Critical couplings of the well r²e^(−r²) in two dimensions, from Birman–Schwinger traces

In the continuum in two dimensions, H = −∇² − g v(r) (ħ = 1, mass ½), with v(r) = r²e^(−r²). Bound states with |m| = 1 appear at couplings g₁ < g₂ < …. Bound the first two from the sums Tₙ = Σⱼ gⱼ⁻ⁿ, then repeat for |m| = 2 and for |m| = 3.

Bounds are rounded outwards (lower ones down, upper ones up). Percentages come from the printed numbers.

At zero energy the radial function is r f, with f″ + 3f′/r = −g v f and f(0) = 1. It decays when the Jost function D(g) = f(∞) vanishes. Expanding f = Σ(−g)ⁿfₙ gives f₀ = 1 and fₙ₊₁(r) = ∫₀^r s v(s) [1 − (s/r)²] fₙ(s) ds/2, and these nested integrals were enclosed with piecewise Taylor polynomials in 0.2 s. With D = Σ(−g)ⁿdₙ:

d₁ = ∫ r v dr/2 = 1/4 = 0.25
d₂ ≈ 0.01562500, d₃ ≈ 0.0004340278, d₄ ≈ 6.781684×10⁻⁶, d₅ ≈ 6.781684×10⁻⁸

Decimals are shown rounded, and later steps use unrounded values. D is the determinant Π(1 − g/gⱼ) of a positive kernel, so T₁ = d₁, T₂ = d₁T₁ − 2d₂, and so on by Newton's identities:

T₂ ≈ 0.06250000 − 0.03125000 ≈ 0.03125000
T₃ ≈ 0.007812500 − 0.003906250 + 0.001302083 ≈ 0.005208333
T₄ ≈ 0.00130208333 − 0.00048828125 + 0.00010850694 − 0.00002712674 ≈ 0.0008951823
T₅ ≈ 0.0001546224

Positivity means Tₙ^(−1/n) < g₁ < Tₙ₋₁/Tₙ. By Bonferroni's inequalities, the first zero of D cut off at order n is a lower bound for odd n and an upper one for even n. A validated node count gives 5.783185 < g₁ < 5.783186, and brackets give each printed bound's relative error, from the middle of that interval.

n | Tₙ^(−1/n) | Tₙ₋₁/Tₙ | zero at order n
1 | 4.00 (31%) | none | 4.00 (31%)
2 | 5.65 (2.3%) | 8.01 (39%) | undecided
3 | 5.768 (0.26%) | 6.01 (3.9%) | 5.719 (1.1%)
4 | 5.7812 (0.034%) | 5.819 (0.62%) | 5.7872 (0.069%)
5 | 5.78289 (0.0051%) | 5.7895 (0.11%) | 5.78302 (0.0029%)

Four traces also define a 2×2 Ritz problem, (T₁ − gT₂)(T₃ − gT₄) = (T₂ − gT₃)², or g² − 72.00000g + 384.0000 = 0. Its roots G₁ ≈ 5.80066 and G₂ ≈ 66.199 give g₁ ≤ 5.801, 2.0 times closer than T₃/T₄, and g₂ ≤ 66.2. Taking G₂⁻⁴ ≈ 5.21×10⁻⁸ out of T₄ raises that trace's bound from 5.781255 to g₁ ≥ 5.781339, which removes 4.4% of its error. Taking G₁⁻² ≈ 0.029720 out of T₂ gives g₂ ≥ 25.5, which is 16% below the node count's g₂ ≈ 30.471.

For |m| = 2, the kernel is [1 − (s/r)⁴]/4:
d₁ = ∫ r v dr/4 = 1/8 = 0.125
d₂ ≈ 0.005329952, d₃ ≈ 0.0001143054, d₄ ≈ 1.472215×10⁻⁶
T₂ ≈ 0.015625000 − 0.010659904 ≈ 0.004965096
T₃ ≈ 0.00062063704 − 0.00066624398 + 0.00034291629 ≈ 0.0002973094
T₄ ≈ 0.000037163669 − 0.000026463724 + 0.000014288179 − 5.888862×10⁻⁶ ≈ 0.00001909926
Then g² − 141.5664g + 1943.736 = 0, so 15.127 ≤ g₁ ≤ 15.41 and, from T₂, 36.4 ≤ g₂ ≤ 126.2.

For |m| = 3, the kernel is [1 − (s/r)⁶]/6:
d₁ = ∫ r v dr/6 = 1/12 ≈ 0.08333333
d₂ ≈ 0.002677308, d₃ ≈ 0.00004637906, d₄ ≈ 5.042068×10⁻⁷
T₂ ≈ 0.0069444444 − 0.0053546157 ≈ 0.001589829
T₃ ≈ 0.0001324857 − 0.0002231090 + 0.0001391372 ≈ 0.00004851390
T₄ ≈ 4.042825×10⁻⁶ − 4.256461×10⁻⁶ + 3.864921×10⁻⁶ − 2.016827×10⁻⁶ ≈ 1.634458×10⁻⁶
Then g² − 241.2154g + 6187.049 = 0, so 27.96 ≤ g₁ ≤ 29.18 and, from T₃, 49.4 ≤ g₂ ≤ 213.

In these two cases node counts give g₁ ≈ 15.169 and 28.196, and g₂ ≈ 47.262 and 67.685, so g₂/g₁ goes from 5.27 to 3.12 and 2.40. Bargmann's 1/T₁ now falls short of g₁ by 47% and 57%, and T₂^(−1/2) by 6.4% and 11%. These intervals don't order the second |m| = 1 level and the first |m| = 3 level, which the node count puts at g ≈ 30.471 and 28.196.

Where the rounded working above lands on a short decimal, the bound is taken one unit further out, to allow for the digits not shown.